Casimir bounds for spins 3/2 on an elongated pentagonal bipyramid

All 12 sites have spin s = 3/2. H = Σ J Sᵢ·Sⱼ over 25 bonds:
J = 3 on 1–2, 1–5, 1–6, 2–3, 2–7, 3–4, 3–8, 4–5, 4–9, 5–10, 6–7, 6–10, 7–8, 8–9, 9–10
J = 1 on 1–11, 2–11, 3–11, 4–11, 5–11, 6–12, 7–12, 8–12, 9–12, 10–12
Bound E₀, the lowest of its 1.7×10⁷ energies, by splitting H into solvable pieces.

Bounds are rounded outwards (lower ones down, upper ones up). Gaps, the slack and its shares come from the printed numbers.

If H is a sum of pieces, E₀ is at least the sum of their lowest eigenvalues. S(A) sums the spins on the sites A, so S(A)² = Σ s(s+1) + 2Σ Sᵢ·Sⱼ. Two such spins of sizes a and b, coupled to c (written a ⊗ b → c), have S(A)·S(B) = [c(c+1) − a(a+1) − b(b+1)]/2. Images are under the 20 symmetries generated by (1 2)(3 5)(6 7)(8 10), (1 5 4 3 2)(6 10 9 8 7) and (1 6)(2 7)(3 8)(4 9)(5 10)(11 12).

Minimizing each bond, E₀ ≥ −15×3×(3/2)×(3/2 + 1) − 10×(3/2)×(3/2 + 1) = −206.25. That would need S₁₁·S(1…5) = −5×3.75 = −18.75, below its minimum −12.75.

A star is a site with some of its neighbours. A linear program shares the couplings among stars:
  S₁·S(2,5,6,11) ≥ −(3/2)×(6 + 1) = −10.5 [10 images]
  0.5 S₁·S(2,5,6) ≥ −0.5×(3/2)×(9/2 + 1) = −4.125 [10 images]
Pairs in several pieces get their full J: 2×1 + 2×0.5 = 3 on 1–2, 1–6 (and pairs equivalent by symmetry). So E₀ ≥ −10×10.5 − 10×4.125 = −146.25. No weights do better: ⟨Sᵢ·Sⱼ⟩ = −2.25 on 1–2, 1–11; −3.75 on 1–6 (and images) obeys all such inequalities at this energy. But it makes S(1,2,11)² = 11.25 + 2×(−3×2.25) = −2.25, below its minimum 0.75.

Adding triangles:
  S₁·S(2,5,6) ≥ −(3/2)×(9/2 + 1) = −8.25 [10 images]
  0.25 S₁·S(2,6) ≥ −0.25×(3/2)×(3 + 1) = −1.5 [20 images]
  0.25 S(1,2,11)² ≥ 0.25×(1/2)×(3/2) = 0.1875 [10 images]
Pairs in several pieces get their full J: 2×1 + 0.5 + 2×0.25 = 3 on 1–2; 2×1 + 4×0.25 = 3 on 1–6; 2×0.5 = 1 on 1–11 (and pairs equivalent by symmetry). Subtract the squares' s(s+1) terms, 7.5×3.75 = 28.125. So E₀ ≥ −10×8.25 − 20×1.5 + 10×0.1875 − 28.125 = −138.75. Bicliques such as S(1,3)·S(2,11) gain nothing.

S(A)², S(B)² and S(A)·S(B) commute, so mixed pieces are solvable too, bonded or not:
  −(7/100) S₁·S(2,3,4,7) + (1/40) S(2,3,4,7)² is least at 3/2 ⊗ 2 → 7/2: −(7/100)×3 + (1/40)×6 = −3/50 [20 images]
  (61/100) S₁·S(2,5,6,11) + (9/100) S(2,5,6,11)² is least at 3/2 ⊗ 5 → 7/2: (61/100)×(−9) + (9/100)×30 = −279/100 [10 images]
  −(1/20) S(1,2)·S(3,4,8) + (1/50) S(1,2)² + (1/50) S(3,4,8)² is least at 0 ⊗ 1/2 → 1/2: −(1/20)×0 + (1/50)×0 + (1/50)×(3/4) = 3/200 [20 images]
  −(3/50) S(1,11)·S(6,7,10) + (3/200) S(1,11)² + (7/200) S(6,7,10)² is least at 1 ⊗ 1/2 → 3/2: −(3/50)×(1/2) + (3/200)×2 + (7/200)×(3/4) = 21/800 [10 images]
  (19/25) S₁·S(2,5,6) + (23/200) S(2,5,6)² is least at 3/2 ⊗ 9/2 → 3: (19/25)×(−33/4) + (23/200)×(99/4) = −2739/800 [10 images]
  (1/50) S₁·S₆ ≥ −(1/50)×(3/2)×(3/2 + 1) = −3/40; likewise S₂·S₇, S₃·S₈, S₄·S₉ and S₅·S₁₀
  −(16/25) S₁·S₇ ≥ −(16/25)×(3/2)×(3/2) = −36/25; likewise S₁·S₁₀, S₂·S₆, S₂·S₈, S₃·S₇, S₃·S₉, S₄·S₈, S₄·S₁₀, S₅·S₆ and S₅·S₉
Pairs in several pieces get their full J: 2×19/25 + 2×61/100 + 2×7/100 + 4×1/20 + 4×1/25 − 2×1/20 − 2×7/100 = 3 on 1–2; 23/100 + 9/50 + 7/100 + 2×1/20 − 6×1/20 − 4×7/100 = 0 on 1–3; 2×19/25 + 2×61/100 + 4×1/20 + 4×1/25 + 1/50 − 2×3/50 = 3 on 1–6; 2×23/100 + 2×9/50 + 2×1/20 + 2×1/25 − 2×1/20 − 2×3/50 − 2×7/100 − 16/25 = 0 on 1–7; 2×1/20 − 2×1/20 = 0 on 1–8; 61/100 + 2×9/50 + 3/100 = 1 on 1–11; 9/50 − 3×3/50 = 0 on 1–12 (and pairs equivalent by symmetry). Subtract the squares' s(s+1) terms, (62/5)×(15/4) = 93/2. So E₀ ≥ −20×3/50 − 10×279/100 + 20×3/200 + 10×21/800 − 10×2739/800 − 5×3/40 − 10×36/25 − 93/2 = −2481/20.

Any state's mean energy bounds E₀ from above. A collinear state with 3, 5, 6, 7, 9, 11 down frustrates 1–2, 3–11, 5–11, 6–7, 8–12, 10–12 and gives −13×6.75 − 6×2.25 + 4×2.25 + 2×6.75 = −78.75. In a coupled state Sᵢ acts as gᵢS(A) (projection theorem), with g = 1 at first. Joining A to B adds the energy K times the product S(A)·S(B), where K = Σ J gᵢgⱼ over the bonds between them:
  Align S(1,10,12) to 9/2: g = 1/3, inner bonds 1×2.25 = 2.25.
  Align S(3,7) to 3: g = 1/2.
  Align S(4,8) to 3: g = 1/2.
  Align S(5,9,11) to 9/2: g = 1/3, inner bonds 1×2.25 = 2.25.
  S₂ with S(3,7), 3/2 ⊗ 3 → 3/2: product (3.75 − 3.75 − 12)/2 = −6, K = 2×3×(1/2) = 3, energy −18; g scales by (3.75 − 6)/3.75 = −3/5 and 8/5.
  S(2,3,7) with S(4,8), 3/2 ⊗ 3 → 3/2: product (3.75 − 3.75 − 12)/2 = −6, K = 3×3×(1/2)×(4/5) = 3.6, energy −21.6; g scales by (3.75 − 6)/3.75 = −3/5 and 8/5.
  S(1,10,12) with S₆, 9/2 ⊗ 3/2 → 3: product (12 − 24.75 − 3.75)/2 = −8.25, K = 2×3×(1/3) + 1×(1/3) = 7/3, energy −19.25; g scales by (24.75 − 8.25)/12 = 11/8 and −3/8.
  S(1,6,10,12) with S(5,9,11), 3 ⊗ 9/2 → 3/2: product (3.75 − 12 − 24.75)/2 = −16.5, K = 3×3×(1/3)×(11/24) + 2×1×(1/3)×(11/24) = 121/72, energy −1331/48; g scales by (12 − 16.5)/3.75 = −6/5 and 11/5.
  S(1,5,6,9,10,11,12) with S(2,3,4,7,8), 3/2 ⊗ 3/2 → 0: product (0 − 3.75 − 3.75)/2 = −3.75, K = 6541/1500, energy −16.3525.
So E₀ ≤ 2×2.25 − 18 − 21.6 − 19.25 − 1331/48 − 16.3525 < −98.43, with S = 0.

method | certified E₀ | relative gap to −109.59
25 bonds | ≥ −206.25 | 88%
+ 162 stars | ≥ −146.25 | 33%
+ 10 triangles | ≥ −138.75 | 27%
+ 15 bicliques | ≥ −138.75 | 27%
85 pieces as above | ≥ −124.05 | 13%
best mixed pieces found on pairs, ≤ 6 connected sites, stars or bicliques (<0.1 s) | ≥ −123.53 | 13%
SDP, ⟨O†O⟩ ≥ 0 for O linear in the spins (8 moments, <0.1 s) | ≥ −149.00 | 36%
SDP, O quadratic (155 moments, 0.2 s) | ≥ −112.83 | 3.0%
collinear | ≤ −78.75 | 28%
coupled | ≤ −98.43 | 10%
matrix-product state (80 multiplets kept, S = 0, 3 s) | ≤ −109.59 | 0

Uncertified ⟨Sᵢ·Sⱼ⟩, averaged over images, in the matrix-product state (coupled state in brackets): −2.22 (−1.84) on 1–2, −2.70 (−2.57) on 1–6, −0.24 (−0.45) on 1–11. The last split's slack, −109.59 + 124.05 = 14.46, divides among its pieces by how far their means in that state (from unrounded correlations) exceed their minima:
piece | mean | minimum | share with images
−0.64 S₁·S₇ | −1.104 | −1.44 | 23%
0.61 S₁·S(2,5,6,11) + 0.09 S(2,5,6,11)² | −2.46 | −2.79 | 23%
0.76 S₁·S(2,5,6) + 0.115 S(2,5,6)² | −3.187 | −2739/800 | 16%
−0.07 S₁·S(2,3,4,7) + 0.025 S(2,3,4,7)² | 0.044 | −0.06 | 14%
−0.05 S(1,2)·S(3,4,8) + 0.02 S(1,2)² + 0.02 S(3,4,8)² | 0.117 | 0.015 | 14%
−0.06 S(1,11)·S(6,7,10) + 0.015 S(1,11)² + 0.035 S(6,7,10)² | 0.15 | 21/800 | 9%
0.02 S₁·S₆ | −0.054 | −0.075 | 1%